# Squares built from the electrons' equations of motion: the out-of-plane π electrons of the molecule C#CN=N

The molecule C₂H₂N₂ (SMILES C#CN=N, with its heavy atoms numbered from the left). Bond lengths in Å: C1–C2 1.21; N3–N4 1.22. We keep 4 electrons in 4 atom-centred combinations of RHF/6-31G* orbitals, and freeze the other 24. They are 1 = p(C1), 2 = p(C2), 3 = p(N3), 4 = p(N4). Only the Coulomb integrals (pp|qq) are kept, and the mean field of the others is included in h.

H = Σ h_pq E_pq + ½ Σ (pq|rs) (E_pq E_rs − δ_qr E_ps), where E_pq = a†_p↑ a_q↑ + a†_p↓ a_q↓. It is defined by these rounded integrals, in units of 5 millihartree, with h_pq = h_qp and (pq|rs) = (qp|rs) = (rs|pq). Any others are zero.
h11 = −212, h22 = −267, h33 = −301, h44 = −260, h12 = −37, h13 = 7, h23 = −32, h24 = 3, h34 = −34
(11|11) = 126, (11|22) = 72, (11|33) = 40, (11|44) = 30, (22|22) = 130, (22|33) = 70, (22|44) = 44, (33|33) = 151, (33|44) = 77, (44|44) = 145

Proved bounds are rounded outwards, and the gaps between them come from the printed numbers. Means, estimates and other approximate numbers below are rounded one at a time, so a list of them can miss its exact total in the last digit, and one that shows as zero may just be small. The bounds and gains that are used to compare choices come from unrounded coefficients, so a proof with rounded ones can differ from them. Choices that are combined are tuned again together, so their gains do not simply add.

The aim is to bound the lowest energy E of 4 electrons from below, with one pair of squares for each spin orbital. Write a1 = a_1↑, s1↓ = 2 a†_1↓ a_1↓ − 1, z1 = E_11 − 1, T12 = E_12 + E_21 and |A|² = A†A. In these terms,
H = −707 − 7 z1 − 16 z2 − 38.5 z3 − 36.5 z4 − 37 T12 + 7 T13 − 32 T23 + 3 T24 − 34 T34 + 63 z1² + 65 z2² + 75.5 z3² + 72.5 z4² + 72 z1 z2 + 40 z1 z3 + 30 z1 z4 + 70 z2 z3 + 44 z2 z4 + 77 z3 z4

## A trial state

For an upper bound use a Gutzwiller state ψ. Start from the determinant with these molecular orbitals, given as unnormalized combinations of orbitals 1 to 4:
two electrons in each of (−1, 1, 7, 10) and (10, 8, 2, −1)
Expand it in occupations of the original orbitals, and multiply each term by g_p for every doubly occupied p, with g = (0.5, 1, 0.9, 0.4).
Summing exactly over its determinants gives, after rounding,
⟨z⟩ ≈ (−0.07, 0.05, 0.03, −0.02), with the variances (0.33, 0.36, 0.30, 0.27)
⟨T12⟩ ≈ 1.80, ⟨T13⟩ ≈ 0.03, ⟨T23⟩ ≈ 0.57, ⟨T24⟩ ≈ −0.08, ⟨T34⟩ ≈ 1.69
and E ≤ −809.34.

## The squares

The commutator [a_p, H] is a sum of hops h_pq a_q, plus a_p times the potential of the other electrons. Take an operator of that form, with adjustable coefficients:
B_p = (φ_p + Δ_p s_p↓) a_p + Σ f_pq a_q, with φ_p = v_p + Σ Λ_pq z_q, and both sums over q ≠ p.
If B_p were exactly [a_p, H − μN], and removing an electron from p and adding one to it each cost a sharp energy w, measured from the chemical potential μ, then w a_p + B_p and w a_p† − B_p† would both annihilate the ground state. Scaling w and B_p together only changes the weight of their squares, so our w needn't be that energy. So let G_p be (|w a_p + B_p|² + |w a_p† − B_p†|²)/4w, plus the same with the spins exchanged. Its terms with six fermion operators cancel, and expanding gives
G_p = w/2 + ½ Σ f_pq (1 − Λ_pq/2w) T_pq + Δ_p (2 z_p² − 1) + (1 + Δ_p/w) φ_p z_p + (Σ f_pq² + Δ_p² + φ_p²)/2w ≥ 0.
We allow an f_pq only where h_pq isn't zero. Then f_pq + f_qp ≈ 2 h_pq would pay for a whole hop, though it is usually best to pay for only part. Each Δ_p takes 2 Δ_p z_p² out of the repulsion, and the constant is least when w² ≈ Σ f_pq² + Δ_p² + v_p². Whatever hopping is left over can still be bounded by filling levels, and whatever repulsion is left over can be dropped, so long as it stays positive.

## Using only each orbital's own repulsion

Begin with every Λ = 0. For charges that add up to zero, the repulsion is at least about 24.2 Σ z², so equal Δ could be at most about 12.1. Tuning all the coefficients numerically, and keeping the best of five attempts after rounding, gives
w1 = 19.2, B1 = (3.8 + 11.3 s1↓) a1 − 15.3 a2 + 0.4 a3
w2 = 43, B2 = (−0.8 + 11 s2↓) a2 − 34.4 a1 − 23.1 a3 + 3.3 a4
w3 = 51, B3 = (−5.1 + 12.1 s3↓) a3 + a1 − 27.3 a2 − 41.1 a4
w4 = 32.8, B4 = (−1.4 + 19.2 s4↓) a4 + 2.5 a2 − 26.4 a3

Expanded and rounded, without the terms that round to zero, these give
G1 ≈ 8.1 + 6 z1 − 7.7 T12 + 0.2 T13 + 22.6 z1²
G2 ≈ 32 − z2 − 17.2 T12 − 11.6 T23 + 1.7 T24 + 22 z2²
G3 ≈ 39 − 6.3 z3 + 0.5 T13 − 13.7 T23 − 20.6 T34 + 24.2 z3²
G4 ≈ 13.6 − 2.2 z4 + 1.3 T24 − 13.2 T34 + 38.4 z4²

What the unrounded G leave is
H − Σ G ≈ −799.6 − 13 z1 − 15 z2 − 32.2 z3 − 34.3 z4 − 12.2 T12 + 6.3 T13 − 6.8 T23 + 0.1 T24 − 0.3 T34 + 40.4 z1² + 43 z2² + 51.3 z3² + 34.1 z4² + 72 z1 z2 + 40 z1 z3 + 30 z1 z4 + 70 z2 z3 + 44 z2 z4 + 77 z3 z4
Exact elimination shows that its quadratic part W(z), before rounding, is nonnegative for charges that add up to zero, so we can drop the square W(z − m), with the tuned centre m = (−0.14, 0.04, 0.05, 0.05), which has the same sum as z. With the unrounded coefficients, that leaves a constant of at least −710.88 and a matrix of terms in the E_pq whose eigenvalues, rounded down, are −29.7, −29.28, −29.13 and −1.29. Filling the lowest gives E ≥ −710.88 − 2·29.7 − 2·29.28 = −828.84.

The lower bound is at most 19.50 below the upper bound. Evaluating each nonnegative part in ψ shows where that slack lies.

| part | slack |
| --- | --- |
| G1 | 1.51 |
| G2 | 2.17 |
| G3 | 3.40 |
| G4 | 1.44 |
| the dropped square W(z − m) | 8.41 |
| the one-electron part, above its minimum | 2.57 |

## Adding the other orbitals' charges

The Δ are limited by the patterns of charges on which W nearly vanishes, and it is smallest on about (0.7, −1.0, 1.0, −0.7). These squares make each charge fluctuate, but say nothing about how different charges are correlated, so the bound acts as if they fluctuated together in the cheapest way. A term Λ_pq lets G_p limit the covariance of z_p and z_q, so it should help most where the covariance that the bound assumes is furthest from that in ψ. The table has every pair. The last column is the gain from allowing that pair's two Λ (computed, allowing several squares for each orbital, and not proved).

| pair | covariance that the bound assumes | in ψ | gain |
| --- | --- | --- | --- |
| 1–2 | −0.27 | −0.31 | 2.64 |
| 1–3 | 0.28 | −0.01 | 4.55 |
| 1–4 | −0.20 | −0.02 | 3.41 |
| 2–3 | −0.37 | −0.04 | 4.37 |
| 2–4 | 0.28 | −0.01 | 4.46 |
| 3–4 | −0.28 | −0.24 | 2.56 |

A pair can help with others though not alone, so we start from all those in the table, and leave out each in turn, smallest gain first, if 90% of their combined gain remains. With several squares still allowed, all the pairs in the table would together gain about 7.12, and 1–3 and 2–3 alone give 6.60 of that. Tuning again as before, with just one G for each orbital, gives
w1 = 15.4, B1 = (3.6 + 9.5 s1↓ − 3.2 z3) a1 − 11.9 a2 + 0.6 a3
w2 = 54.6, B2 = (−1.1 + 16.3 s2↓ + 4.3 z3) a2 − 42.3 a1 − 29.1 a3 + 5 a4
w3 = 83.6, B3 = (−5.4 + 33.2 s3↓ + 40.6 z1 + 47.9 z2) a3 + 2.1 a1 − 33 a2 − 64.9 a4
w4 = 2, B4 = (−0.1 + 1.2 s4↓) a4 + 0.2 a2 − 1.6 a3

Expanded and rounded, without the terms that round to zero, these give
G1 ≈ 6.2 + 5.8 z1 − 0.7 z3 − 6 T12 + 0.3 T13 + 19 z1² + 0.3 z3² − 5.2 z1 z3
G2 ≈ 37.8 − 1.4 z2 − 0.1 z3 − 21.2 T12 − 14 T23 + 2.5 T24 + 32.6 z2² + 0.2 z3² + 5.6 z2 z3
G3 ≈ 47.1 − 2.6 z1 − 3.1 z2 − 7.5 z3 + 0.8 T13 − 11.8 T23 − 32.5 T34 + 9.9 z1² + 13.7 z2² + 66.4 z3² + 23.3 z1 z2 + 56.7 z1 z3 + 66.9 z2 z3
G4 ≈ 0.8 − 0.2 z4 + 0.1 T24 − 0.8 T34 + 2.4 z4²

What the unrounded G leave is
H − Σ G ≈ −798.9 − 10.2 z1 − 11.5 z2 − 30.1 z3 − 36.3 z4 − 9.9 T12 + 5.9 T13 − 6.2 T23 + 0.4 T24 − 0.8 T34 + 34.1 z1² + 18.7 z2² + 8.6 z3² + 70.1 z4² + 48.7 z1 z2 − 11.5 z1 z3 + 30 z1 z4 − 2.5 z2 z3 + 44 z2 z4 + 77 z3 z4
Exact elimination shows that its quadratic part W(z), before rounding, is nonnegative for charges that add up to zero, so we can drop the square W(z − m), with the tuned centre m = (0.06, −0.2, −0.12, 0.26), which has the same sum as z. With the unrounded coefficients, that leaves a constant of at least −760.41 and a matrix of terms in the E_pq whose eigenvalues, rounded down, are −16.73, −15.47, −15.35 and 8.1. Filling the lowest gives E ≥ −760.41 − 2·16.73 − 2·15.47 = −824.81.

The lower bound is at most 15.47 below the upper bound. Evaluating each nonnegative part in ψ shows where that slack lies.

| part | slack |
| --- | --- |
| G1 | 1.58 |
| G2 | 3.02 |
| G3 | 2.57 |
| G4 | 0.10 |
| the dropped square W(z − m) | 5.70 |
| the one-electron part, above its minimum | 2.51 |
| rounding of the total and of the rows above | −0.01 |

## Result

So −824.81 ≤ E ≤ −809.34 is proved for this Hamiltonian. The window is 15.47 wide (about 77 millihartree). Diagonalizing in floating point gives E ≈ −809.96, which isn't part of the proof.

# The same method for the out-of-plane π electrons of the molecule C#CN=N with its C2–N3 bond stretched to 1.50 Å

The molecule C₂H₂N₂ (SMILES C#CN=N, with its heavy atoms numbered from the left), with its C2–N3 bond stretched from 1.31 to 1.50 Å. Bond lengths in Å: C1–C2 1.21; N3–N4 1.22. We keep 4 electrons in 4 atom-centred combinations of RHF/6-31G* orbitals, and freeze the other 24. They are 1 = p(C1), 2 = p(C2), 3 = p(N3), 4 = p(N4). Only the Coulomb integrals (pp|qq) are kept, and the mean field of the others is included in h.

H = Σ h_pq E_pq + ½ Σ (pq|rs) (E_pq E_rs − δ_qr E_ps), where E_pq = a†_p↑ a_q↑ + a†_p↓ a_q↓. It is defined by these rounded integrals, in units of 5 millihartree, with h_pq = h_qp and (pq|rs) = (qp|rs) = (rs|pq). Any others are zero.
h11 = −211, h22 = −255, h33 = −289, h44 = −256, h12 = −36, h13 = 5, h23 = −23, h24 = 2, h34 = −34
(11|11) = 126, (11|22) = 72, (11|33) = 37, (11|44) = 28, (22|22) = 128, (22|33) = 63, (22|44) = 41, (33|33) = 149, (33|44) = 77, (44|44) = 145

The aim is to bound the lowest energy E of 4 electrons from below, with one pair of squares for each spin orbital. Write a1 = a_1↑, s1↓ = 2 a†_1↓ a_1↓ − 1, z1 = E_11 − 1, T12 = E_12 + E_21 and |A|² = A†A. In these terms,
H = −693 − 11 z1 − 15 z2 − 37.5 z3 − 37.5 z4 − 36 T12 + 5 T13 − 23 T23 + 2 T24 − 34 T34 + 63 z1² + 64 z2² + 74.5 z3² + 72.5 z4² + 72 z1 z2 + 37 z1 z3 + 28 z1 z4 + 63 z2 z3 + 41 z2 z4 + 77 z3 z4

## A trial state

For an upper bound use a Gutzwiller state ψ. Start from the determinant with these molecular orbitals, given as unnormalized combinations of orbitals 1 to 4:
two electrons in each of (−3, 4, 35, 50) and (50, 38, 6, −5)
Expand it in occupations of the original orbitals, and multiply each term by g_p for every doubly occupied p, with g = (0.5, 0.95, 0.9, 0.45).
Summing exactly over its determinants gives, after rounding,
⟨z⟩ ≈ (−0.03, 0.02, 0.00, 0.01), with the variances (0.32, 0.34, 0.30, 0.29)
⟨T12⟩ ≈ 1.83, ⟨T13⟩ ≈ 0.06, ⟨T23⟩ ≈ 0.42, ⟨T24⟩ ≈ −0.06, ⟨T34⟩ ≈ 1.77
and E ≤ −788.82.

## Using only each orbital's own repulsion

Begin with every Λ = 0. For charges that add up to zero, the repulsion is at least about 24.7 Σ z², so equal Δ could be at most about 12.4. Tuning all the coefficients numerically, and keeping the best of five attempts after rounding, gives
w1 = 22.6, B1 = (2.9 + 12 s1↓) a1 − 19.1 a2 + 0.3 a3
w2 = 38.8, B2 = (1.1 + 11.2 s2↓) a2 − 32.8 a1 − 17.4 a3 + 1.9 a4
w3 = 42.5, B3 = (−3.7 + 12 s3↓) a3 + 0.6 a1 − 19 a2 − 36 a4
w4 = 37.2, B4 = (−2.2 + 19.7 s4↓) a4 + 1.9 a2 − 31.5 a3

Expanded and rounded, without the terms that round to zero, these give
G1 ≈ 10.7 + 4.4 z1 − 9.6 T12 + 0.2 T13 + 24 z1²
G2 ≈ 27.6 + 1.4 z2 − 16.4 T12 − 8.7 T23 + T24 + 22.4 z2²
G3 ≈ 30.6 − 4.7 z3 + 0.3 T13 − 9.5 T23 − 18 T34 + 24 z3²
G4 ≈ 17.6 − 3.4 z4 + T24 − 15.8 T34 + 39.4 z4²

What the unrounded G leave is
H − Σ G ≈ −779.6 − 15.4 z1 − 16.4 z2 − 32.8 z3 − 34.1 z4 − 10.1 T12 + 4.6 T13 − 4.8 T23 + 0.1 T24 − 0.3 T34 + 39 z1² + 41.6 z2² + 50.5 z3² + 33.1 z4² + 72 z1 z2 + 37 z1 z3 + 28 z1 z4 + 63 z2 z3 + 41 z2 z4 + 77 z3 z4
Exact elimination shows that its quadratic part W(z), before rounding, is nonnegative for charges that add up to zero, so we can drop the square W(z − m), with the tuned centre m = (−0.07, −0.04, 0.08, 0.03), which has the same sum as z. With the unrounded coefficients, that leaves a constant of at least −684.48 and a matrix of terms in the E_pq whose eigenvalues, rounded down, are −29.84, −29.39, −29.31 and −7.04. Filling the lowest gives E ≥ −684.48 − 2·29.84 − 2·29.39 = −802.94.

The lower bound is at most 14.12 below the upper bound.

| part | slack |
| --- | --- |
| G1 | 0.93 |
| G2 | 1.56 |
| G3 | 2.07 |
| G4 | 0.97 |
| the dropped square W(z − m) | 6.34 |
| the one-electron part, above its minimum | 2.24 |
| rounding of the total and of the rows above | 0.01 |

## Adding the other orbitals' charges

The Δ are limited by the patterns of charges on which W nearly vanishes, and it is smallest on about (0.8, −1.0, 1.0, −0.8). The table has every pair. The last column is the gain from allowing that pair's two Λ (computed, allowing several squares for each orbital, and not proved).

| pair | covariance that the bound assumes | in ψ | gain |
| --- | --- | --- | --- |
| 1–2 | −0.29 | −0.31 | 2.08 |
| 1–3 | 0.29 | −0.01 | 3.78 |
| 1–4 | −0.23 | −0.01 | 3.11 |
| 2–3 | −0.36 | −0.02 | 3.68 |
| 2–4 | 0.29 | −0.01 | 3.72 |
| 3–4 | −0.29 | −0.28 | 2.04 |

A pair can help with others though not alone, so we start from all those in the table, and leave out each in turn, smallest gain first, if 90% of their combined gain remains. With several squares still allowed, all the pairs in the table would together gain about 5.94, and 1–3 and 2–3 alone give 5.50 of that. With nothing rounded and no margin left for rounding, the whole table would raise the bound from about −802.60 to −796.66 (computed, not proved). Tuning again as before, with just one G for each orbital, gives
w1 = 19.4, B1 = (3 + 10.7 s1↓ − 2.8 z3) a1 − 16.1 a2 + 0.5 a3
w2 = 47.7, B2 = (1.4 + 15.4 s2↓ + 3.4 z3) a2 − 39.5 a1 − 21 a3 + 3.3 a4
w3 = 79.6, B3 = (−2.4 + 33.4 s3↓ + 46.5 z1 + 50.8 z2) a3 + 1.4 a1 − 24.7 a2 − 65.3 a4
w4 = 2, B4 = (−0.1 + 1.1 s4↓) a4 + 0.1 a2 − 1.6 a3

Expanded and rounded, without the terms that round to zero, these give
G1 ≈ 8.9 + 4.7 z1 − 0.4 z3 − 8.1 T12 + 0.3 T13 + 21.4 z1² + 0.2 z3² − 4.3 z1 z3
G2 ≈ 32 + 1.9 z2 + 0.1 z3 − 19.8 T12 − 10.1 T23 + 1.7 T24 + 30.8 z2² + 0.1 z3² + 4.5 z2 z3
G3 ≈ 44.1 − 1.4 z1 − 1.5 z2 − 3.4 z3 + 0.5 T13 − 8.4 T23 − 32.7 T34 + 13.6 z1² + 16.2 z2² + 66.8 z3² + 29.7 z1 z2 + 66 z1 z3 + 72.1 z2 z3
G4 ≈ 0.8 − 0.2 z4 + 0.1 T24 − 0.8 T34 + 2.2 z4²

What the unrounded G leave is
H − Σ G ≈ −778.8 − 14.3 z1 − 15.3 z2 − 33.8 z3 − 37.3 z4 − 8.2 T12 + 4.2 T13 − 4.5 T23 + 0.3 T24 − 0.6 T34 + 28 z1² + 17 z2² + 7.4 z3² + 70.3 z4² + 42.3 z1 z2 − 24.7 z1 z3 + 28 z1 z4 − 13.6 z2 z3 + 41 z2 z4 + 77 z3 z4
Exact elimination shows that its quadratic part W(z), before rounding, is nonnegative for charges that add up to zero, so we can drop the square W(z − m), with the tuned centre m = (−0.09, −0.02, 0, 0.11), which has the same sum as z. With the unrounded coefficients, that leaves a constant of at least −699.26 and a matrix of terms in the E_pq whose eigenvalues, rounded down, are −25.63, −24.67, −24.38 and −5.71. Filling the lowest gives E ≥ −699.26 − 2·25.63 − 2·24.67 = −799.86.

The lower bound is at most 11.04 below the upper bound.

| part | slack |
| --- | --- |
| G1 | 1.04 |
| G2 | 1.98 |
| G3 | 1.73 |
| G4 | 0.06 |
| the dropped square W(z − m) | 3.67 |
| the one-electron part, above its minimum | 2.55 |
| rounding of the total and of the rows above | 0.01 |

## Result

So −799.86 ≤ E ≤ −788.82 is proved for this Hamiltonian. The window is 11.04 wide (about 55 millihartree). Diagonalizing in floating point gives E ≈ −789.11, which isn't part of the proof.

# The same method for the out-of-plane π electrons of the molecule C#CN=N with its C2–N3 bond stretched to 2.45 Å

The molecule C₂H₂N₂ (SMILES C#CN=N, with its heavy atoms numbered from the left), with its C2–N3 bond stretched from 1.31 to 2.45 Å. Bond lengths in Å: C1–C2 1.21; N3–N4 1.22. We keep 4 electrons in 4 atom-centred combinations of RHF/6-31G* orbitals, and freeze the other 24. They are 1 = p(C1), 2 = p(C2), 3 = p(N3), 4 = p(N4). Only the Coulomb integrals (pp|qq) are kept, and the mean field of the others is included in h.

H = Σ h_pq E_pq + ½ Σ (pq|rs) (E_pq E_rs − δ_qr E_ps), where E_pq = a†_p↑ a_q↑ + a†_p↓ a_q↓. It is defined by these rounded integrals, in units of 5 millihartree, with h_pq = h_qp and (pq|rs) = (qp|rs) = (rs|pq). Any others are zero.
h11 = −185, h22 = −200, h33 = −270, h44 = −260, h12 = −36, h13 = 1, h23 = −4, h24 = 1, h34 = −33
(11|11) = 124, (11|22) = 71, (11|33) = 28, (11|44) = 23, (22|22) = 125, (22|33) = 41, (22|44) = 31, (33|33) = 149, (33|44) = 77, (44|44) = 146

The aim is to bound the lowest energy E of 4 electrons from below, with one pair of squares for each spin orbital. Write a1 = a_1↑, s1↓ = 2 a†_1↓ a_1↓ − 1, z1 = E_11 − 1, T12 = E_12 + E_21 and |A|² = A†A. In these terms,
H = −644 − z1 + 5.5 z2 − 49.5 z3 − 56 z4 − 36 T12 + T13 − 4 T23 + T24 − 33 T34 + 62 z1² + 62.5 z2² + 74.5 z3² + 73 z4² + 71 z1 z2 + 28 z1 z3 + 23 z1 z4 + 41 z2 z3 + 31 z2 z4 + 77 z3 z4

## A trial state

For an upper bound use a Gutzwiller state ψ. Start from the determinant with these molecular orbitals, given as unnormalized combinations of orbitals 1 to 4:
two electrons in each of (0, 0, 4, 5) and (10, 7, 0, 0)
Expand it in occupations of the original orbitals, and multiply each term by g_p for every doubly occupied p, with g = (0.5, 0.9, 0.7, 0.5).
Summing exactly over its determinants gives, after rounding,
⟨z⟩ ≈ (0.04, −0.04, −0.03, 0.03), with the variances (0.31, 0.31, 0.26, 0.26)
⟨T12⟩ ≈ 1.85, ⟨T13⟩ ≈ 0.00, ⟨T23⟩ ≈ 0.00, ⟨T24⟩ ≈ 0.00, ⟨T34⟩ ≈ 1.75
and E ≤ −733.81.

## Using only each orbital's own repulsion

Begin with every Λ = 0. For charges that add up to zero, the repulsion is at least about 26.27 Σ z², so equal Δ could be at most about 13.1. Tuning all the coefficients numerically, and keeping the best of five attempts after rounding, gives
w1 = 19.6, B1 = (2.2 + 9.7 s1↓) a1 − 17 a2 − 0.2 a3
w2 = 33.7, B2 = (9 + 15.6 s2↓) a2 − 29.2 a1 − 3.3 a3 + 0.7 a4
w3 = 21.7, B3 = (−3.4 + 10.3 s3↓) a3 − 0.3 a1 − 2.2 a2 − 18.8 a4
w4 = 49.4, B4 = (−11 + 23.6 s4↓) a4 + 1.1 a2 − 42.9 a3

Expanded and rounded, without the terms that round to zero, these give
G1 ≈ 10 + 3.3 z1 − 8.5 T12 − 0.1 T13 + 19.4 z1²
G2 ≈ 18.9 + 13.2 z2 − 14.6 T12 − 1.7 T23 + 0.4 T24 + 31.2 z2²
G3 ≈ 11.5 − 5 z3 − 0.2 T13 − 1.1 T23 − 9.4 T34 + 20.6 z3²
G4 ≈ 26.6 − 16.3 z4 + 0.6 T24 − 21.5 T34 + 47.2 z4²

What the unrounded G leave is
H − Σ G ≈ −711 − 4.3 z1 − 7.7 z2 − 44.5 z3 − 39.7 z4 − 12.9 T12 + 1.3 T13 − 1.3 T23 + 0.1 T24 − 2.2 T34 + 42.6 z1² + 31.3 z2² + 53.9 z3² + 25.8 z4² + 71 z1 z2 + 28 z1 z3 + 23 z1 z4 + 41 z2 z3 + 31 z2 z4 + 77 z3 z4
Exact elimination shows that its quadratic part W(z), before rounding, is nonnegative for charges that add up to zero, so we can drop the square W(z − m), with the tuned centre m = (−0.09, −0.15, 0.13, 0.11), which has the same sum as z. With the unrounded coefficients, that leaves a constant of at least −620.88 and a matrix of terms in the E_pq whose eigenvalues, rounded down, are −32.93, −28.65, −28.5 and −2.54. Filling the lowest gives E ≥ −620.88 − 2·32.93 − 2·28.65 = −744.04.

The lower bound is at most 10.23 below the upper bound.

| part | slack |
| --- | --- |
| G1 | 0.46 |
| G2 | 1.10 |
| G3 | 0.55 |
| G4 | 0.83 |
| the dropped square W(z − m) | 4.42 |
| the one-electron part, above its minimum | 2.88 |
| rounding of the total and of the rows above | −0.01 |

## Adding the other orbitals' charges

The Δ are limited by the patterns of charges on which W nearly vanishes, and it is smallest on about (−0.7, 1.0, 0.1, −0.3). The table has every pair. The last column is the gain from allowing that pair's two Λ (computed, allowing several squares for each orbital, and not proved).

| pair | covariance that the bound assumes | in ψ | gain |
| --- | --- | --- | --- |
| 1–2 | −0.26 | −0.31 | 0.16 |
| 1–3 | 0.25 | 0.00 | 1.19 |
| 1–4 | −0.25 | 0.00 | 1.17 |
| 2–3 | −0.25 | 0.00 | 1.18 |
| 2–4 | 0.25 | 0.00 | 1.17 |
| 3–4 | −0.26 | −0.26 | 0.05 |

A pair can help with others though not alone, so we start from all those in the table, and leave out each in turn, smallest gain first, if 90% of their combined gain remains. With several squares still allowed, all the pairs in the table would together gain about 1.44, and 1–3 and 2–3 alone give 1.30 of that. Tuning again as before, with just one G for each orbital, gives
w1 = 29.4, B1 = (3.3 + 14.7 s1↓ − 1.3 z3) a1 − 25.4 a2 − 0.1 a3
w2 = 25.3, B2 = (7 + 11.9 s2↓ + 1.1 z3) a2 − 21.8 a1 − 2 a3 + 0.5 a4
w3 = 13.5, B3 = (−9 + 6.5 s3↓ − 26 z1 − 25.1 z2) a3 − 0.1 a1 − 2.1 a2 − 11.7 a4
w4 = 59, B4 = (−13.1 + 28.6 s4↓) a4 + 1.2 a2 − 51 a3

Expanded and rounded, without the terms that round to zero, these give
G1 ≈ 14.8 + 5 z1 − 0.1 z3 − 12.7 T12 − 0.1 T13 + 29.4 z1² − 2 z1 z3
G2 ≈ 14 + 10.3 z2 + 0.3 z3 − 10.9 T12 − T23 + 0.3 T24 + 23.8 z2² + 1.6 z2 z3
G3 ≈ 10 + 17.3 z1 + 16.7 z2 − 13.3 z3 − 0.1 T13 − 2 T23 − 5.9 T34 + 25 z1² + 23.3 z2² + 13 z3² + 48.3 z1 z2 − 38.5 z1 z3 − 37.2 z2 z3
G4 ≈ 31.3 − 19.5 z4 + 0.6 T24 − 25.5 T34 + 57.2 z4²

What the unrounded G leave is
H − Σ G ≈ −714.2 − 23.3 z1 − 21.5 z2 − 36.3 z3 − 36.5 z4 − 12.4 T12 + 1.1 T13 − T23 + 0.2 T24 − 1.7 T34 + 7.6 z1² + 15.4 z2² + 61.4 z3² + 15.8 z4² + 22.7 z1 z2 + 68.5 z1 z3 + 23 z1 z4 + 76.6 z2 z3 + 31 z2 z4 + 77 z3 z4
Exact elimination shows that its quadratic part W(z), before rounding, is nonnegative for charges that add up to zero, so we can drop the square W(z − m), with the tuned centre m = (−0.07, −0.26, 0.09, 0.24), which has the same sum as z. With the unrounded coefficients, that leaves a constant of at least −615.72 and a matrix of terms in the E_pq whose eigenvalues, rounded down, are −33.3, −30.11, −29.98 and −5.15. Filling the lowest gives E ≥ −615.72 − 2·33.3 − 2·30.11 = −742.54.

The lower bound is at most 8.73 below the upper bound.

| part | slack |
| --- | --- |
| G1 | 0.72 |
| G2 | 0.86 |
| G3 | 3.59 |
| G4 | 0.99 |
| the dropped square W(z − m) | 0.16 |
| the one-electron part, above its minimum | 2.41 |

## Result

So −742.54 ≤ E ≤ −733.81 is proved for this Hamiltonian. The window is 8.73 wide (about 44 millihartree). Diagonalizing in floating point gives E ≈ −734.02, which isn't part of the proof.

# The same method for the out-of-plane π electrons of the molecule C=CN=C=S with its N–C4 bond stretched to 1.35 Å

The molecule C₃H₃NS (SMILES C=CN=C=S, with its heavy atoms numbered from the left), with its N–C4 bond stretched from 1.20 to 1.35 Å. Bond lengths in Å: C1–C2 1.33; C4–S 1.55. We keep 6 electrons in 5 atom-centred combinations of RHF/6-31G* orbitals, and freeze the other 38. They are 1 = p(C1), 2 = p(C2), 3 = p(N), 4 = p(C4), 5 = p(S). Only the Coulomb integrals (pp|qq) are kept, and the mean field of the others is included in h.

H = Σ h_pq E_pq + ½ Σ (pq|rs) (E_pq E_rs − δ_qr E_ps), where E_pq = a†_p↑ a_q↑ + a†_p↓ a_q↓. It is defined by these rounded integrals, in units of 10 millihartree, with h_pq = h_qp and (pq|rs) = (qp|rs) = (rs|pq). Any others are zero.
h11 = −135, h22 = −161, h33 = −194, h44 = −174, h55 = −146, h12 = −15, h13 = 2, h23 = −14, h24 = 2, h34 = −14, h35 = 3, h45 = −13
(11|11) = 60, (11|22) = 34, (11|33) = 21, (11|44) = 15, (11|55) = 11, (22|22) = 63, (22|33) = 34, (22|44) = 19, (22|55) = 12, (33|33) = 73, (33|44) = 34, (33|55) = 18, (44|44) = 64, (44|55) = 30, (55|55) = 48

The aim is to bound the lowest energy E of 6 electrons from below, with one pair of squares for each spin orbital. Write a1 = a_1↑, s1↓ = 2 a†_1↓ a_1↓ − 1, z1 = E_11 − 1, T12 = E_12 + E_21 and |A|² = A†A. In these terms,
H = −582 − 24 z1 − 30.5 z2 − 50.5 z3 − 44 z4 − 51 z5 − 15 T12 + 2 T13 − 14 T23 + 2 T24 − 14 T34 + 3 T35 − 13 T45 + 30 z1² + 31.5 z2² + 36.5 z3² + 32 z4² + 24 z5² + 34 z1 z2 + 21 z1 z3 + 15 z1 z4 + 11 z1 z5 + 34 z2 z3 + 19 z2 z4 + 12 z2 z5 + 34 z3 z4 + 18 z3 z5 + 30 z4 z5

## A trial state

For an upper bound use a Gutzwiller state ψ. Start from the determinant with these molecular orbitals, given as unnormalized combinations of orbitals 1 to 5:
two electrons in each of (4, −1, −6, 19, 50), (−4, 9, 50, 26, −3) and (50, 36, 2, −9, 0)
Expand it in occupations of the original orbitals, and multiply each term by g_p for every doubly occupied p, with g = (0.5, 0.9, 0.6, 0.75, 0.65).
Summing exactly over its determinants gives, after rounding,
⟨z⟩ ≈ (0.03, 0.02, 0.38, −0.07, 0.63), with the variances (0.32, 0.34, 0.33, 0.38, 0.26)
⟨T12⟩ ≈ 1.75, ⟨T13⟩ ≈ −0.25, ⟨T23⟩ ≈ 0.65, ⟨T24⟩ ≈ −0.06, ⟨T34⟩ ≈ 1.41, ⟨T35⟩ ≈ −0.79, ⟨T45⟩ ≈ 1.21
and E ≤ −661.45.

## Using only each orbital's own repulsion

Begin with every Λ = 0. For charges that add up to zero, the repulsion is at least about 11.6 Σ z², so equal Δ could be at most about 5.8. Tuning all the coefficients numerically, and keeping the best of five attempts after rounding, gives
w1 = 13.6, B1 = (−0.5 + 7.9 s1↓) a1 − 11 a2 + 1.7 a3
w2 = 21.7, B2 = (−0.9 + 4.1 s2↓) a2 − 17.5 a1 − 11.8 a3 + 3 a4
w3 = 26.8, B3 = (−11.8 + 8.3 s3↓) a3 + 3.4 a1 − 14.6 a2 − 17 a4 + 7.9 a5
w4 = 9.1, B4 = (−0.3 + 4.2 s4↓) a4 + 1.3 a2 − 5.8 a3 − 5.5 a5
w5 = 13.1, B5 = (−11.9 + 7.3 s5↓) a5 + 3.8 a3 − 7.9 a4

Expanded and rounded, without the terms that round to zero, these give
G1 ≈ 5.8 − 0.8 z1 − 5.5 T12 + 0.9 T13 + 15.8 z1²
G2 ≈ 17.6 − 1.1 z2 − 8.8 T12 − 5.9 T23 + 1.5 T24 + 8.2 z2²
G3 ≈ 19.7 − 15.5 z3 + 1.7 T13 − 7.3 T23 − 8.5 T34 + 4 T35 + 16.6 z3²
G4 ≈ 4.9 − 0.4 z4 + 0.7 T24 − 2.9 T34 − 2.8 T45 + 8.4 z4²
G5 ≈ 9.6 − 18.5 z5 + 1.9 T35 − 4 T45 + 14.6 z5²

What the unrounded G leave is
H − Σ G ≈ −639.7 − 23.2 z1 − 29.4 z2 − 35 z3 − 43.6 z4 − 32.5 z5 − 0.8 T12 − 0.6 T13 − 0.8 T23 − 0.2 T24 − 2.6 T34 − 2.9 T35 − 6.3 T45 + 14.2 z1² + 23.3 z2² + 19.9 z3² + 23.6 z4² + 9.4 z5² + 34 z1 z2 + 21 z1 z3 + 15 z1 z4 + 11 z1 z5 + 34 z2 z3 + 19 z2 z4 + 12 z2 z5 + 34 z3 z4 + 18 z3 z5 + 30 z4 z5
Exact elimination shows that its quadratic part W(z), before rounding, is nonnegative for charges that add up to zero, so we can drop the square W(z − m), with the tuned centre m = (−0.07, 0.26, 0.1, 0.26, 0.45), which has the same sum as z. With the unrounded coefficients, that leaves a constant of at least −611.73 and a matrix of terms in the E_pq whose eigenvalues, rounded down, are −18.87, −7.02, −4.99, −4.98 and −4.84. Filling the lowest gives E ≥ −611.73 − 2·18.87 − 2·7.02 − 2·4.99 = −673.49.

The lower bound is at most 12.04 below the upper bound.

| part | slack |
| --- | --- |
| G1 | 0.91 |
| G2 | 1.25 |
| G3 | 1.36 |
| G4 | 0.76 |
| G5 | 1.26 |
| the dropped square W(z − m) | 5.91 |
| the one-electron part, above its minimum | 0.59 |

## Adding the other orbitals' charges

The Δ are limited by the patterns of charges on which W nearly vanishes, and it is smallest on about (−0.7, 0.4, 0.1, −0.8, 1.0). The table has every pair. The last column is the gain from allowing that pair's two Λ (computed, allowing several squares for each orbital, and not proved).

| pair | covariance that the bound assumes | in ψ | gain |
| --- | --- | --- | --- |
| 1–2 | −0.27 | −0.28 | 0.38 |
| 1–3 | 0.19 | −0.01 | 0.75 |
| 1–4 | −0.09 | −0.02 | 0.14 |
| 1–5 | −0.04 | −0.01 | 0.09 |
| 2–3 | −0.34 | −0.05 | 1.99 |
| 2–4 | 0.24 | −0.01 | 0.65 |
| 2–5 | −0.04 | −0.01 | 0.03 |
| 3–4 | −0.26 | −0.19 | 0.74 |
| 3–5 | 0.09 | −0.08 | 0.42 |
| 4–5 | −0.16 | −0.16 | 0.23 |

A pair can help with others though not alone, so we start from all those in the table, and leave out each in turn, smallest gain first, if 90% of their combined gain remains. With several squares still allowed, all the pairs in the table would together gain about 3.81, and 1–3, 2–3, 2–4 and 3–4 alone give 3.55 of that. Tuning again as before, with just one G for each orbital, gives
w1 = 7.8, B1 = (0.3 + 4.7 s1↓ − 1.8 z3) a1 − 6.1 a2 + 1.1 a3
w2 = 29.9, B2 = (−2.5 + 8.3 s2↓ + 3.6 z3 + z4) a2 − 23.2 a1 − 15.8 a3 + 3.1 a4
w3 = 33.3, B3 = (−17.7 + 15.4 s3↓ + 8.6 z1 + 13.2 z2 + 5.8 z4) a3 + 3.8 a1 − 14.9 a2 − 18.3 a4 + 9 a5
w4 = 15.2, B4 = (−1.9 + 8.2 s4↓ + z2 + 4.5 z3) a4 + 1.5 a2 − 7.8 a3 − 9.3 a5
w5 = 7.7, B5 = (−7.1 + 4.4 s5↓) a5 + 2.1 a3 − 4.7 a4

Expanded and rounded, without the terms that round to zero, these give
G1 ≈ 3.1 + 0.5 z1 − 0.1 z3 − 3.1 T12 + 0.6 T13 + 9.4 z1² + 0.2 z3² − 2.9 z1 z3
G2 ≈ 21.2 − 3.2 z2 − 0.3 z3 − 0.1 z4 − 11.6 T12 − 7.4 T23 + 1.5 T24 + 16.6 z2² + 0.2 z3² + 4.6 z2 z3 + 1.3 z2 z4 + 0.1 z3 z4
G3 ≈ 19.3 − 4.6 z1 − 7 z2 − 25.9 z3 − 3.1 z4 + 1.7 T13 − 6 T23 − 8.4 T34 + 4.5 T35 + 1.1 z1² + 2.6 z2² + 30.8 z3² + 0.5 z4² + 3.4 z1 z2 + 12.6 z1 z3 + 1.5 z1 z4 + 19.3 z2 z3 + 2.3 z2 z4 + 8.5 z3 z4
G4 ≈ 6.7 − 0.1 z2 − 0.6 z3 − 2.9 z4 + 0.7 T24 − 3.3 T34 − 4.7 T45 + 0.7 z3² + 16.4 z4² + 0.3 z2 z3 + 1.5 z2 z4 + 6.9 z3 z4
G5 ≈ 5.7 − 11.2 z5 + 1.1 T35 − 2.4 T45 + 8.8 z5²

What the unrounded G leave is
H − Σ G ≈ −638 − 19.9 z1 − 20.2 z2 − 23.7 z3 − 37.9 z4 − 39.8 z5 − 0.4 T12 − 0.3 T13 − 0.6 T23 − 0.2 T24 − 2.3 T34 − 2.6 T35 − 6 T45 + 19.5 z1² + 12.3 z2² + 4.6 z3² + 15.1 z4² + 15.2 z5² + 30.6 z1 z2 + 11.3 z1 z3 + 13.5 z1 z4 + 11 z1 z5 + 9.8 z2 z3 + 13.9 z2 z4 + 12 z2 z5 + 18.5 z3 z4 + 18 z3 z5 + 30 z4 z5
Exact elimination shows that its quadratic part W(z), before rounding, is nonnegative for charges that add up to zero, so we can drop the square W(z − m), with the tuned centre m = (−0.03, 0.11, 0.26, 0.12, 0.54), which has the same sum as z. With the unrounded coefficients, that leaves a constant of at least −599.09 and a matrix of terms in the E_pq whose eigenvalues, rounded down, are −20.28, −8.37, −7.13, −7.13 and −6.95. Filling the lowest gives E ≥ −599.09 − 2·20.28 − 2·8.37 − 2·7.13 = −670.65.

The lower bound is at most 9.20 below the upper bound.

| part | slack |
| --- | --- |
| G1 | 0.65 |
| G2 | 1.53 |
| G3 | 2.12 |
| G4 | 1.42 |
| G5 | 0.78 |
| the dropped square W(z − m) | 2.21 |
| the one-electron part, above its minimum | 0.49 |

## Result

So −670.65 ≤ E ≤ −661.45 is proved for this Hamiltonian. The window is 9.20 wide (about 92 millihartree). Diagonalizing in floating point gives E ≈ −662.00, which isn't part of the proof.